Interstitial ordering on the fluorite lattice, with V₁, V₂, V₃, V₃′ and ε_A

The infinite fluorite lattice has sites (0,0,0) of type A and (1,1,−1), (1,1,1) of type B, repeated with periods (2,2,0), (2,0,2) and (0,2,2), with metric R² = x² + y² + z². Each site has an occupation n = 0 or 1, and H = Σ V nᵢnⱼ, counting each pair once, with couplings labelled by symmetry class. A particle also costs ε_A on type A. The particles model guest atoms in the octahedral (A) and tetrahedral (B) holes of an fcc metal, ignoring any lower symmetry of the host.

class | R² | example | pairs per site
1 | 3 | (0,0,0) to (1,1,1), A–B | 8/3
2 | 4 | (−1,1,1) to (1,1,1), B–B | 2
3 | 8 | (−1,−1,1) to (1,1,1), B–B | 4
3′ | 8 | (0,0,0) to (2,2,0), A–A | 2

Bound the least energy per site E₀ at each filling θ from 0 to 1, for (V₁, V₂, V₃, V₃′, ε_A) = (3, 1, 1, −2, 3), (3, 1, −3, 2, 0), (8, −1, −4, 2, 8), (10, 5, 1, 6, 8) and (8, 1, 1, 3, 4).

With spatial averages θ = ⟨n⟩ and P = ⟨nᵢnⱼ⟩, the energy per site is E = (8/3)V₁P₁ + 2V₂P₂ + 4V₃P₃ + 2V₃′P₃′ + (1/3)ε_A θ_A. An inequality that holds in every state of a small cluster can be averaged over all the cluster's symmetry images. That makes it a linear constraint on these moments in any configuration, periodic or not. Below, a, b, c, … are the values on a cluster's sites, in order, and brackets give the classes of their pairs. Coexisting domains of two structures attain the chord between their points (θ, E). Kanamori's method proves a chord to be E₀ by writing E minus the chord as a sum of nonnegative terms. Overall θ = (θ_A + 2θ_B)/3.

For (3, 1, 1, −2, 3), E = θ_A + 8P₁ + 2P₂ + 4P₃ − 4P₃′. A search of periodic cells suggests these structures, with moments (θ_A, θ_B, P₁, P₂, P₃, P₃′):
I: the empty lattice; (0, 0, 0, 0, 0, 0); θ = 0, E = 0
II: particles on type A and vacancies on type B; (1, 0, 0, 0, 0, 1); θ = 1/3, E = −3
III: particles only at (0,0,0), (2,2,0), (1,1,1), (2,0,2), (0,2,2), (3,3,3), with periods (4,0,0), (0,4,0), (0,0,4) (12-site cell); (1, 1/4, 1/4, 0, 0, 1); θ = 1/2, E = −1
IV: vacancies only at (1,1,1), (1,3,1), with periods (2,0,2), (2,0,−2), (0,4,0) (6-site cell); (1, 1/2, 1/2, 1/6, 1/6, 1); θ = 2/3, E = 2
V: vacancies only at (1,1,1), (3,3,3), with periods (4,0,0), (0,4,0), (0,0,4) (12-site cell); (1, 3/4, 3/4, 1/2, 1/2, 1); θ = 5/6, E = 6
VI: the full lattice; (1, 1, 1, 1, 1, 1); θ = 1, E = 11

On the pair a (0,0,0), b (2,2,0) [types AA; in class 3′], L₁ = ⟨a(1−b)⟩ = θ_A − P₃′ ≥ 0.
Chord I–II is exact, as E + 9θ = 4L₁ + 6θ_B + 8P₁ + 2P₂ + 4P₃ ≥ 0.
On the triangle a (0,0,0), b (−1,−1,1), c (1,1,1) [types ABB; ab, ac in class 1; bc in 3], the integer N = a+b+c has ⟨N⟩ = θ_A + 2θ_B and ⟨N²⟩ = θ_A + 2θ_B + 4P₁ + 2P₃, so (N−1)(N−2) ≥ 0 gives L₂ = 1 − θ_A − 2θ_B + 2P₁ + P₃ ≥ 0.
Chord II–III is exact, as E − (12θ − 7) = L₁ + 4L₂ + 2P₂ + 3(1 − P₃′) ≥ 0.
On (0,0,0), (1,1,1) [types AB; in class 1], L₃ = ⟨(1−a)(1−b)⟩ = 1 − θ_A − θ_B + P₁ ≥ 0.
On the regular tetrahedron a (1,−1,−1), b (3,1,−1), c (3,−1,1), d (1,1,1) [types BBBB; all pairs in class 3], N = a+b+c+d has ⟨N⟩ = 4θ_B and ⟨N²⟩ = 4θ_B + 12P₃, so (N−1)(N−2) ≥ 0 gives L₄ = 1 − 4θ_B + 6P₃ ≥ 0.
On the square a (−1,−1,1), b (1,−1,1), c (−1,1,1), d (1,1,1) [types BBBB; ab, ac, bd, cd in 2; ad, bc in 3], N = a+b+c+d has ⟨N⟩ = 4θ_B and ⟨N²⟩ = 4θ_B + 8P₂ + 4P₃, so (N−1)(N−2) ≥ 0 gives L₅ = 1 − 4θ_B + 4P₂ + 2P₃ ≥ 0.
Chord III–IV is exact, as E − (18θ − 10) = 3L₁ + 8L₃ + (1/2)L₄ + (1/2)L₅ + (1 − P₃′) ≥ 0.
On the sites of L₄, N = a+b+c+d has ⟨N⟩ = 4θ_B and ⟨N²⟩ = 4θ_B + 12P₃, so (N−2)(N−3) ≥ 0 gives L₆ = 3 − 8θ_B + 6P₃ ≥ 0.
On the sites of L₅, N = a+b+c+d has ⟨N⟩ = 4θ_B and ⟨N²⟩ = 4θ_B + 8P₂ + 4P₃, so (N−2)(N−3) ≥ 0 gives L₇ = 3 − 8θ_B + 4P₂ + 2P₃ ≥ 0.
Chord IV–V is exact, as E − (24θ − 14) = L₁ + 8L₃ + (1/2)L₆ + (1/2)L₇ + 3(1 − P₃′) ≥ 0.
On (−1,−1,1), (1,1,1) [types BB; in class 3], L₈ = ⟨(1−a)(1−b)⟩ = 1 − 2θ_B + P₃ ≥ 0.
On (−1,1,1), (1,1,1) [types BB; in class 2], L₉ = ⟨(1−a)(1−b)⟩ = 1 − 2θ_B + P₂ ≥ 0.
Chord V–VI is exact, as E − (30θ − 19) = 8L₃ + 4L₈ + 2L₉ + (1 − θ_A) + 4(1 − P₃′) ≥ 0.

So at chemical potential μ the ground state has θ = 1/3 for −9 < μ < 12, θ = 1/2 for 12 < μ < 18, θ = 2/3 for 18 < μ < 24 and θ = 5/6 for 24 < μ < 30. A linear program at fixed θ also bounds E₀, starting from the range that the one-site moments leave each term alone (Fréchet's inequalities). The table gives its bound at the θ of II, III, IV and V as larger clusters are admitted, and the worst gap there, relative to the 40/9 by which II beats a random arrangement with the same θ, which has E = 13/9.

θ | 1/3 | 1/2 | 2/3 | 5/6 | gap
each term alone (Fréchet) | −3 | −3/2 | 1 | 6 | 23%
plus L on ≤ 3 sites | −3 | −1 | 1 | 6 | 23%
plus L on ≤ 4 sites | −3 | −1 | 2 | 6 | 0

For (3, 1, −3, 2, 0), E = 8P₁ + 2P₂ − 12P₃ + 4P₃′. The candidates are:
I: θ = 0, E = 0
VII: particles only where x + y + z ≡ 1 mod 4 (3-site cell); (0, 1/2, 0, 0, 1/2, 0); θ = 1/3, E = −6
VIII: vacancies on type A and particles on type B; (0, 1, 0, 1, 1, 0); θ = 2/3, E = −10
IX: vacancies only at (0,0,0), (2,2,0), (0,2,2), with periods (4,0,0), (0,4,0), (0,0,4) (12-site cell); (1/4, 1, 1/4, 1, 1, 0); θ = 3/4, E = −8
X: vacancies only where y ≡ 0 mod 4 (6-site cell); (1/2, 1, 1/2, 1, 1, 1/6); θ = 5/6, E = −16/3
XI: vacancies only at (0,0,0), with periods (4,0,0), (0,4,0), (0,0,4) (12-site cell); (3/4, 1, 3/4, 1, 1, 1/2); θ = 11/12, E = −2
VI: θ = 1, E = 2

On the sites of L₈, L₁₀ = ⟨a(1−b)⟩ = θ_B − P₃ ≥ 0.
Chord I–VII is exact, as E + 18θ = 12L₁₀ + 6θ_A + 8P₁ + 2P₂ + 4P₃′ ≥ 0.
Chord VII–VIII is exact, as E − (−12θ − 2) = 2L₉ + 12L₁₀ + 4θ_A + 8P₁ + 4P₃′ ≥ 0.
Chord VIII–IX is exact, as E − (24θ − 26) = 8L₃ + 2L₉ + 4(1 − θ_B) + 12(1 − P₃) + 4P₃′ ≥ 0.
On the regular tetrahedron a (0,0,0), b (2,2,0), c (2,0,2), d (0,2,2) [types AAAA; all pairs in class 3′], N = a+b+c+d has ⟨N⟩ = 4θ_A and ⟨N²⟩ = 4θ_A + 12P₃′, so (N−1)(N−2) ≥ 0 gives L₁₁ = 1 − 4θ_A + 6P₃′ ≥ 0.
Chord IX–X is exact, as E − (32θ − 32) = 8L₃ + 2L₉ + (2/3)L₁₁ + (28/3)(1 − θ_B) + 12(1 − P₃) ≥ 0.
On the sites of L₁₁, N = a+b+c+d has ⟨N⟩ = 4θ_A and ⟨N²⟩ = 4θ_A + 12P₃′, so (N−2)(N−3) ≥ 0 gives L₁₂ = 3 − 8θ_A + 6P₃′ ≥ 0.
Chord X–XI is exact, as E − (40θ − 116/3) = 8L₃ + 2L₉ + (2/3)L₁₂ + (44/3)(1 − θ_B) + 12(1 − P₃) ≥ 0.
On the sites of L₁, L₁₃ = ⟨(1−a)(1−b)⟩ = 1 − 2θ_A + P₃′ ≥ 0.
Chord XI–VI is exact, as E − (48θ − 46) = 8L₃ + 2L₉ + 4L₁₃ + 20(1 − θ_B) + 12(1 − P₃) ≥ 0.
So θ = 1/3 for −18 < μ < −12, θ = 2/3 for −12 < μ < 24, θ = 3/4 for 24 < μ < 32, θ = 5/6 for 32 < μ < 40 and θ = 11/12 for 40 < μ < 48.

For (8, −1, −4, 2, 8), E = (8/3)θ_A + (64/3)P₁ − 2P₂ − 16P₃ + 4P₃′. The candidates are:
I: θ = 0, E = 0
VIII: θ = 2/3, E = −18
IX: θ = 3/4, E = −12
X: θ = 5/6, E = −16/3
XI: θ = 11/12, E = 2
VI: θ = 1, E = 10

On (1,−1,1), (−1,1,1), (1,1,1) [types BBB; ac, bc in 2; ab in 3], (a+b−c)(a+b−c−1) ≥ 0 gives L₁₄ = θ_B − 2P₂ + P₃ ≥ 0.
Chord I–VIII is exact, as E + 27θ = 17L₁₀ + L₁₄ + (35/3)θ_A + (64/3)P₁ + 4P₃′ ≥ 0.
Chord VIII–IX is exact, as E − (72θ − 66) = (64/3)L₃ + (80/3)(1 − θ_B) + 2(1 − P₂) + 16(1 − P₃) + 4P₃′ ≥ 0.
Chord IX–X is exact, as E − (80θ − 72) = (64/3)L₃ + (2/3)L₁₁ + 32(1 − θ_B) + 2(1 − P₂) + 16(1 − P₃) ≥ 0.
Chord X–XI is exact, as E − (88θ − 236/3) = (64/3)L₃ + (2/3)L₁₂ + (112/3)(1 − θ_B) + 2(1 − P₂) + 16(1 − P₃) ≥ 0.
Chord XI–VI is exact, as E − (96θ − 86) = (64/3)L₃ + 4L₁₃ + (128/3)(1 − θ_B) + 2(1 − P₂) + 16(1 − P₃) ≥ 0.
So θ = 2/3 for −27 < μ < 72, θ = 3/4 for 72 < μ < 80, θ = 5/6 for 80 < μ < 88 and θ = 11/12 for 88 < μ < 96.

For (10, 5, 1, 6, 8), E = (8/3)θ_A + (80/3)P₁ + 10P₂ + 4P₃ + 12P₃′. The candidates are:
I: θ = 0, E = 0
XII: particles only at (1,1,1), (3,3,3), with periods (4,0,0), (0,4,0), (0,0,4) (12-site cell); (0, 1/4, 0, 0, 0, 0); θ = 1/6, E = 0
VII: θ = 1/3, E = 2
XIII: particles only at (1,1,1), (1,3,1), (3,3,1), (1,1,3), (3,1,3), (3,3,3), with periods (4,0,0), (0,4,0), (0,0,4) (12-site cell); (0, 3/4, 0, 1/2, 1/2, 0); θ = 1/2, E = 7
VIII: θ = 2/3, E = 14
IX: θ = 3/4, E = 64/3
X: θ = 5/6, E = 92/3
XI: θ = 11/12, E = 42
VI: θ = 1, E = 166/3

Chord I–XII is exact, as E = (8/3)θ_A + (80/3)P₁ + 10P₂ + 4P₃ + 12P₃′ ≥ 0.
On a (0,0,0), b (−1,−1,1), c (1,−1,1), d (−1,1,1), e (1,1,1) [types ABBBB; ab, ac, ad, ae in 1; bc, bd, ce, de in 2; be, cd in 3], N = a+b+c+d+e has ⟨N⟩ = θ_A + 4θ_B and ⟨N²⟩ = θ_A + 4θ_B + 8P₁ + 8P₂ + 4P₃, so (N−1)(N−2) ≥ 0 gives L₁₅ = 1 − θ_A − 4θ_B + 4P₁ + 4P₂ + 2P₃ ≥ 0.
Chord XII–VII is exact, as E − (12θ − 2) = 2L₁₅ + (2/3)θ_A + (56/3)P₁ + 2P₂ + 12P₃′ ≥ 0.
On the rhombus a (1,1,−1), b (0,0,0), c (2,2,0), d (1,1,1) [types BAAB; ab, ac, bd, cd in 1; ad in 2; bc in 3′], N = a+b+c+d has ⟨N⟩ = 2θ_A + 2θ_B and ⟨N²⟩ = 2θ_A + 2θ_B + 8P₁ + 2P₂ + 2P₃′, so (N−1)(N−2) ≥ 0 gives L₁₆ = 1 − 2θ_A − 2θ_B + 4P₁ + P₂ + P₃′ ≥ 0.
On the sites of L₁₅, N = a+b+c+d+e has ⟨N⟩ = θ_A + 4θ_B and ⟨N²⟩ = θ_A + 4θ_B + 8P₁ + 8P₂ + 4P₃, so (N−2)(N−3) ≥ 0 gives L₁₇ = 3 − 2θ_A − 8θ_B + 4P₁ + 4P₂ + 2P₃ ≥ 0.
Chord VII–XIII is exact, as E − (30θ − 8) = (1/3)L₇ + 2L₁₆ + (5/3)L₁₇ + 12P₁ + 10P₃′ ≥ 0.
Chord XIII–VIII is exact, as E − (42θ − 14) = 4L₈ + (13/3)L₉ + (17/3)L₁₆ + 4P₁ + (19/3)P₃′ ≥ 0.
Chord VIII–IX is exact, as E − (88θ − 134/3) = (80/3)L₃ + 4L₈ + 10L₉ + 4(1 − θ_B) + 12P₃′ ≥ 0.
Chord IX–X is exact, as E − (112θ − 188/3) = (80/3)L₃ + 4L₈ + 10L₉ + 2L₁₁ + 20(1 − θ_B) ≥ 0.
Chord X–XI is exact, as E − (136θ − 248/3) = (80/3)L₃ + 4L₈ + 10L₉ + 2L₁₂ + 36(1 − θ_B) ≥ 0.
Chord XI–VI is exact, as E − (160θ − 314/3) = (80/3)L₃ + 4L₈ + 10L₉ + 12L₁₃ + 52(1 − θ_B) ≥ 0.
So θ = 1/6 for 0 < μ < 12, θ = 1/3 for 12 < μ < 30, θ = 1/2 for 30 < μ < 42, θ = 2/3 for 42 < μ < 88, θ = 3/4 for 88 < μ < 112, θ = 5/6 for 112 < μ < 136 and θ = 11/12 for 136 < μ < 160.

For (8, 1, 1, 3, 4), E = (4/3)θ_A + (64/3)P₁ + 2P₂ + 4P₃ + 6P₃′. The candidates are:
I: θ = 0, E = 0
XII: θ = 1/6, E = 0
XIV: particles only at (1,1,1), (1,3,1), with periods (2,0,2), (2,0,−2), (0,4,0) (6-site cell); (0, 1/2, 0, 1/6, 1/6, 0); θ = 1/3, E = 1
XIII: θ = 1/2, E = 3
VIII: θ = 2/3, E = 6
IX: θ = 3/4, E = 35/3
X: θ = 5/6, E = 55/3
XI: θ = 11/12, E = 26
VI: θ = 1, E = 104/3

Chord I–XII is exact, as E = (4/3)θ_A + (64/3)P₁ + 2P₂ + 4P₃ + 6P₃′ ≥ 0.
On the centred tetrahedron a (−1,−1,−1), b (1,1,−1), c (0,0,0), d (1,−1,1), e (−1,1,1) [types BBABB; ac, bc, cd, ce in 1; ab, ad, ae, bd, be, de in 3], N = a+b+c+d+e has ⟨N⟩ = θ_A + 4θ_B and ⟨N²⟩ = θ_A + 4θ_B + 8P₁ + 12P₃, so (N−1)(N−2) ≥ 0 gives L₁₈ = 1 − θ_A − 4θ_B + 4P₁ + 6P₃ ≥ 0.
Chord XII–XIV is exact, as E − (6θ − 1) = (1/2)L₁₅ + (1/2)L₁₈ + (1/3)θ_A + (52/3)P₁ + 6P₃′ ≥ 0.
On the sites of L₁₈, N = a+b+2c+d+e has ⟨N⟩ = 2θ_A + 4θ_B and ⟨N²⟩ = 4θ_A + 4θ_B + 16P₁ + 12P₃, so (N−2)(N−3) ≥ 0 gives L₁₉ = 3 − 3θ_A − 8θ_B + 8P₁ + 6P₃ ≥ 0.
On the sites of L₁₅, N = 2a+b+c+d+e has ⟨N⟩ = 2θ_A + 4θ_B and ⟨N²⟩ = 4θ_A + 4θ_B + 16P₁ + 8P₂ + 4P₃, so (N−2)(N−3) ≥ 0 gives L₂₀ = 3 − 3θ_A − 8θ_B + 8P₁ + 4P₂ + 2P₃ ≥ 0.
Chord XIV–XIII is exact, as E − (12θ − 3) = (1/9)L₇ + (1/2)L₁₉ + (7/18)L₂₀ + (128/9)P₁ + 6P₃′ ≥ 0.
Chord XIII–VIII is exact, as E − (18θ − 6) = (2/3)L₂ + (10/3)L₈ + 2L₁₆ + 12P₁ + 4P₃′ ≥ 0.
Chord VIII–IX is exact, as E − (68θ − 118/3) = (64/3)L₃ + 4L₈ + 2L₉ + 12(1 − θ_B) + 6P₃′ ≥ 0.
Chord IX–X is exact, as E − (80θ − 145/3) = (64/3)L₃ + 4L₈ + 2L₉ + L₁₁ + 20(1 − θ_B) ≥ 0.
Chord X–XI is exact, as E − (92θ − 175/3) = (64/3)L₃ + 4L₈ + 2L₉ + L₁₂ + 28(1 − θ_B) ≥ 0.
Chord XI–VI is exact, as E − (104θ − 208/3) = (64/3)L₃ + 4L₈ + 2L₉ + 6L₁₃ + 36(1 − θ_B) ≥ 0.
So θ = 1/6 for 0 < μ < 6, θ = 1/3 for 6 < μ < 12, θ = 1/2 for 12 < μ < 18, θ = 2/3 for 18 < μ < 68, θ = 3/4 for 68 < μ < 80, θ = 5/6 for 80 < μ < 92 and θ = 11/12 for 92 < μ < 104.

The searches whose results were kept took 0.9 s.